A spin glass with unequal bonds on the triangular lattice, repeating every 16 sites

The infinite triangular lattice consists of the integer points (x, y), with metric R² = x² + xy + y². Spins σ = ±1 have H = −Σ J σσ′, with bonds on the pairs at R² = 1. The couplings have periods (4,0) and (0,4). Counting x from 0 along each row, the rows y = 0 to 3 of a cell are abcd, efgh, ijkl, mnop. Two letters name a bond, which may cross into the next cell. Unless listed, J = 1.

Sample 1: J = −1 on bf, cg, dm, dp; J = −2 on bc, cf, gk, lp, no; J = 2 on ae, bo, dh, fg, gh, jm, kl; J = −3 on ab, ef, jn; J = 3 on an, bn, cp, im, lo, mn, op.
Sample 2: J = −1 on ad, ae, ah, am, bc, bn, bo, cf, dg, dm, eh, el, lo, mp; J = −2 on cd, cg, no, op; J = 2 on ab, co, fg, il, mn; J = −3 on dp, ef, gh, gk; J = 3 on be, ei, fj, gj, kl, lp.
Sample 3: J = −1 on ad, am, bf, bn, cf, cg, cp, dg, ef; J = −2 on cd, fg, gj; J = 2 on be, fi, gk, hk, kn, lo, op; J = −3 on ei, im; J = 3 on ah, an, bo, dh, eh, ij, kl, mp, no.
Sample 4: J = −1 on ae, ah, cd, cg, eh, hk, lp, mn; J = −2 on bc, ef, fg, jn; J = 2 on ab, ad, cf, dm, el, fj, im, kn; J = −3 on be, bf, bn; J = 3 on an, cp, dg, dh, dp, ei, gh, gk, hl, ij, il, jk, mp, no.

Bound each sample's ground-state energy per cell, E₀, over all configurations of the infinite lattice.

Per cell, E = −S + 2W, where S is the sum of the strengths |J|, and W is that sum over the broken (positive) terms. A loop with a negative product of J is frustrated: it must break a bond. If such loops are weighted so that those through each term add to at most its strength, their total weight is at most W. Those tried here repeat no letter, and loops must close in the infinite lattice.

Sample 1 has S = 80. Its shortest candidates have 3 terms (abe, abn, adm, bcf, bco, bno, cdg, cdp, efi, ghk, gjk, ilp, jkn, jmn, kno, lop), and the best weights give W ≥ 16. Breaking ab, ad, bf, bo, cd, ei, hk, jk, jm, ko, lp in every cell would pay for these, but gives ahdm no break. Allowing up to 4, 5 terms (42, 90 candidates) gives 35/2, 18.
The certificate puts weight 2 on abn, jmn, lop; 1 on abe, bno, bco, bcf, cdg, gjk, ghk, kno, ahdm, efji, efil, adpmn. So E₀ ≥ −80 + 2·18 = −44.
Setting σ = +1 only on a, c, e, i, m, n, and reversing all spins with each step of (4,0) or (0,4), breaks am, an, be, bf, bo, cd, fi, gk, ij, jm, kn, lp, so W = 18 and E₀ = −44. The shortest loops proved 89% of W. A ground state can break terms with spare strength only at zero density, and here these are ae, cf, cp, dh, ef, eh, fg, gh, hl, im, ip, jn, kl, lo, op.

Sample 2 has S = 77. Its shortest candidates have 3 terms (abe, abn, adm, aeh, amn, bef, bno, cdg, cop, dmp, efi, eil, gjk, imp, klo, kno), and the best weights give W ≥ 11. Breaking ae, am, bf, bn, cp, dg, el, fi, jk, ko, mp in every cell would pay for these, but gives bcfe no break. Allowing up to 4, 5, 6 terms (40, 96, 218 candidates) gives 15, 15, 16.
The certificate puts weight 1 on abn, abe, adm, bef, cop, cdg, eil, efi, gjk, imp, bcfe, cdhg, ehli, klpo, gjmnk, gjnolk. So E₀ ≥ −77 + 2·16 = −45.
Setting σ = +1 only on c, f, g, i, j, m, n, and reversing all spins with each step of (4,0) or (0,4), breaks ae, am, bf, bn, cf, cg, ei, jk, kn, lo, mp, op, so W = 16 and E₀ = −45. The shortest loops proved 69% of W. Strength is spare on ah, bo, co, dp, fg, fj, gh, hk, ij, kl, lp, mn, no.

Sample 3 has S = 80. Its shortest candidates have 3 terms (abn, adh, amn, bno, cdg, cfg, cop, dgh, eil, gjk, ijm, imp), and the best weights give W ≥ 10. Breaking ad, am, bn, cg, co, el, gh, ip, jk, jm in every cell would pay for these, but gives bcpo no break. Allowing up to 4 terms (36 candidates) gives 12.
The certificate puts weight 1 on amn, adh, bno, cfg, dgh, eil, gjk, imp, ijm, bcpo, cdpo, gjnk. So E₀ ≥ −80 + 2·12 = −56.
Setting σ = +1 only on c, f, i, j breaks ad, am, bc, bn, cf, co, dg, il, ip, jk, jm, jn, so W = 12 and E₀ = −56. The shortest loops proved 83% of W.

Sample 4 has S = 94. Its shortest candidates have 3 terms (abn, adh, aeh, amn, bco, bef, bno, cdp, efi, ehl, fgj, ghk, hkl, ilp, jkn, lop), and the best weights give W ≥ 14. Breaking ab, ah, am, bo, cd, ef, eh, gj, hk, jn, lp in every cell would pay for these, but gives aebn no break. Allowing up to 4, 5 terms (46, 90 candidates) gives 16, 17.
The certificate puts weight 2 on abn, bef, jkn; 1 on amn, adh, bco, cdp, ehl, fgj, ghk, ilp, cgdp, fgkj, adhle. So E₀ ≥ −94 + 2·17 = −60.
Setting σ = +1 only on b breaks ab, ae, ah, bo, cd, cg, ef, eh, fg, hk, jn, lp, mn, so W = 17 and E₀ = −60. The shortest loops proved 82% of W.

All this took 0.3 s, with the cell's loops already listed.